Sum-rule bounds on the π polarizability of cyclobutenedione

Cyclobutenedione, C₄H₂O₂, is the planar ring C(O)–C(O)–CH–CH, numbered 1 to 4 in that order, with O5 on C1 and O6 on C2. The ring atoms lie on a circle in the yz plane, with z pointing from its centre to the middle of C1–C2 and numbers increasing from +z towards +y, and outside bonds are radial. Its bonds, and their symmetric copies, are C1–C2 = 1.58, C2–C3 = 1.51, C3–C4 = 1.36, C1–O5 = 1.19 and C–H = 1.09 Å. Ĥ is the Coulomb Hamiltonian of 6 π electrons (36 more are frozen) in 6 orbitals: π₁² π₂² π₃² of Hartree–Fock (RHF) in cc-pVDZ, and the 3 virtual π combinations closest to the STO-3G space. Its rounded integrals define a finite-basis problem, not the continuum one. Energies are in Eh, with totals counted from E(RHF) = −302.320 Eh. The Fock levels are π₁ −0.612 (23% each on C1 and C2), π₂ −0.539 (34% each on O5 and O6), π₃ −0.425 (37% each on C3 and C4), π₄ 0.151 (33% each on C3 and C4), π₅ 0.177 (27% each on C1 and C2) and π₆ 0.392 (25% each on C1 and C2). Percentages are uncertified weights of orbitals on atoms and, below, of vectors in excitations i → a of the RHF determinant (only the largest are listed).

ψ is the lowest of 92 ¹A₁ states (in C₂v). An excited state n, at ω above it, has strength s = |⟨n|Y|ψ⟩|², where Y sums the electrons' coordinates. Bound α_yy = 2Σs/ω, and likewise α_zz, in atomic units, from the sums m_k = Σsωᵏ, which are expectation values in ψ, and a sharp floor under ω. Bounds are rounded outwards. Widths are taken from the printed bounds; other table entries, intermediate steps and diagnostics use unrounded values.

Y takes ψ into 83 excited ¹B₂ states, as 58% π₃ → π₄ and 31% π₂ → π₅. The lowest (58% π₃ → π₄) has ω ≥ Δ = 0.383. Both ψ and Δ come from an untimed diagonalization, and are then verified. The sums are m₀ = 4.29302, m₁ = 1.91956, m₂ = 0.888683 and m₃ = 0.434822. Putting every ω at Δ gives Unsöld's α_yy ≤ 2m₀/Δ = 8.5860/0.383 ≈ 22.5. The mean is a₁ = m₁/m₀ = 0.44713, so by convexity α_yy ≥ 8.5860/0.44713 ≈ 19.20. With the variance b₁² = m₂/m₀ − a₁² ≈ 0.00708, the worst case is a 2×2 matrix with elements a₁, b₁ and a* that has one level at Δ. That needs a* = 0.383 + 0.00708/(0.44713 − 0.383) ≈ 0.493, so α_yy ≤ 8.5860/(0.44713 − 0.00708/0.4933) ≈ 19.84. From m₃ the true element is a₂ ≈ 0.7859, and 8.5860/(0.44713 − 0.00708/0.7859) ≈ 19.597 is a lower bound again. In general the sums through m_2k fix k Lanczos steps, and α_yy = 2m₀/(a₁ − b₁²/(a₂ − b₂²/…)). As the derivatives of 1/ω alternate in sign, this is too low when cut off after a_k (Gauss), and too high when closed by the a* that puts a pole at Δ (Radau):
k | a_k | b_k | a* | α_yy ≥ | ≤ | width/middle
1 | 0.4471 | 0.08413 | 0.4933 | 19.20 | 19.84 | 3.3%
2 | 0.7859 | 0.2993 | 0.6892 | 19.597 | 19.678 | 0.41%
3 | 0.9621 | 0.3650 | 0.8711 | 19.651 | 19.664 | 0.066%
4 | 1.109 | 0.3936 | 1.034 | 19.6603 | 19.6621 | 0.0092%

The 4 steps take 0.4 ms. At k = 2, Gauss puts the rounded strengths 4.069 at 0.427 and 0.224 at 0.806, and Radau 2.010 at 0.383, 2.234 at 0.492 and 0.049 at 1.048. The uncertified spectrum's main lines are 1.57 at 0.384 (58% π₃ → π₄), 0.822 at 0.430 (33% π₃ → π₄) and 1.68 at 0.479 (81% π₂ → π₅). Radau's pole at Δ gives 53% of its bound, and the real level 42% of α_yy. The upper side has 19% of the unrounded slack. The oscillator strengths sum to 2m₁ = 3.84, against 6 active electrons.

Z takes ψ into 91 excited ¹A₁ states, as 64% π₃ → π₅ and 20% π₂ → π₄. The lowest (40% π₃ → π₅) has ω ≥ Δ = 0.362. Here m₀ = 2.901, so α_zz ≤ 5.801/0.362 ≈ 16.1, and then:
k | a_k | b_k | a* | α_zz ≥ | ≤ | width/middle
1 | 0.4477 | 0.08497 | 0.4463 | 12.95 | 13.45 | 3.8%
2 | 0.7925 | 0.3182 | 0.6544 | 13.228 | 13.296 | 0.51%
3 | 1.065 | 0.3478 | 0.6567 | 13.2657 | 13.2751 | 0.071%

By each table's last row, the difference α_yy − α_zz lies in [6.3852, 6.3964], and its sign is settled at k = 1. At a frequency ν < 0.383, 2/ω becomes 1/(ω − ν) + 1/(ω + ν). At k = 4, the ν² coefficient of α_yy lies in [108.17, 108.36], and α_yy(ν) in:
ν | k = 1 | k = 2 | k = 4
0.11 | [20.43, 21.35] | [20.95, 21.11] | [21.0674, 21.0723]
0.23 | [26.1, 29.0] | [27.40, 28.15] | [27.929, 27.990]
0.34 | [45.5, 76.0] | [52.5, 67.1] | [60.2, 64.1]